Local energies of the spin-(1, ½) compass two-leg ladder

Each cell n ∈ ℤ has spins aₙ and bₙ of lengths 1 and ½ (ħ = 1), and

H = Σₙ [aˣₙaˣₙ₊₁ + bˣₙbˣₙ₊₁ + aᶻₙbᶻₙ].

Bound the ground-state energy per cell, e, by Barta's inequality with Jastrow functions.

Bounds are rounded outwards (lower ones down, upper ones and ⟨H⟩ up), but a fraction's decimal after ≈ is rounded to the nearest. Gaps come from the printed bounds.

Turning a₁, b₁, a₃, b₃, … by π about z leaves no positive off-diagonal element. The ground state is then nonnegative, so for any ψ > 0, e is an average of the local energy Hψ/ψ per cell over configurations, and at least its minimum. For spins of length s and z component m, put ψ = φ Π √binomial(2s, s + m). A step from m to m ± 1 then contributes s ∓ m in place of a square root. A pattern lists the sites in the order a₁, b₁, a₂, … and repeats. In patterns, +, 0 and − are m = 1, 0 and −1.

For φ = 1 the local energy is −0.75 on +↑, −1.75 on +↓, −1.25 on 0↑, −1 on +↑0↑ and −1.5 on +↓0↑, and a search of all patterns finds nothing lower than −1.75.

For φ = Πₙ u^((aᶻₙ)²), lowering aᶻₙ and lowering aᶻₙ₊₁ multiplies φ by u^(−2aᶻₙ − 2aᶻₙ₊₁ + 2); lowering aᶻₙ and raising aᶻₙ₊₁, by u^(−2aᶻₙ + 2aᶻₙ₊₁ + 2); lowering bᶻₙ and lowering bᶻₙ₊₁, by 1; lowering bᶻₙ and raising bᶻₙ₊₁, by 1 (with the values before the move).

pattern | local energy | at u = 9/8
+↑ | 0.25 − u⁻² | −0.5401
+↓ | −0.75 − u⁻² | −1.5401
0↑ | −0.25 − u² | −1.5156
+↑+↓ | −0.25 − u⁻² | −1.0401
+↓0↑ | −1.5 | −1.5000

Each piece of the local energy depends on at most three consecutive spins, so a configuration is a path through overlapping words, and the lowest is a cycle. The table shows a few, including the lowest from a search of them all, the pattern +↓, so e ≥ −499/324 ≈ −1.5401.

A matrix-product state of bond dimension 16 gives e ≤ −1.29211. Each row below optimizes one factor for every product of z components of its type and of even degree. Distances count places in the order above. The factors printed above were simplified, so a row of the same type can do better. A gap is the distance to −1.29211 as a fraction of |e| ≈ 1.29211.

products | factors | e ≥ | gap | some lowest patterns | ⟨H⟩ in ψ | time
one site | 1 | −1.531 | 18% | +↓, 0↑, −↑ | −1.234 | 0.01 s
pairs, distance ≤ 1 | 3 | −1.320 | 2.2% | +↑, +↓, 0↑ | −1.29173 | 0.01 s
pairs, distance ≤ 2 | 5 | −1.320 | 2.2% | +↑, +↓, 0↑ | −1.29173 | 0.02 s
pairs, distance ≤ 3 | 7 | −1.320 | 2.2% | +↑, +↓, 0↑ | −1.29173 | 0.04 s
pairs, distance ≤ 4 | 9 | −1.320 | 2.2% | +↑, +↓, 0↑ | −1.29173 | 0.3 s
degree ≤ 4, distance ≤ 2 | 9 | −1.307 | 1.2% | +↑, +↓, 0↑ | −1.29166 | 0.05 s
degree ≤ 4, distance ≤ 3 | 19 | −1.2946 | 0.19% | +↓, 0↑, −↑ | −1.29210 | 0.2 s

So local energies and that state give −1.2946 ≤ e ≤ −1.29211. The lower bound comes from the optimized factors of the row “degree ≤ 4, distance ≤ 3”, by a separate certificate that is not printed. For comparison, locally translation-invariant density matrices on six spins give e ≥ −1.29223 (0.3 s), a gap of 0.00012, which is 21 times narrower than the 0.00249 of local energies. Altogether, with those density matrices, −1.29223 ≤ e ≤ −1.29211.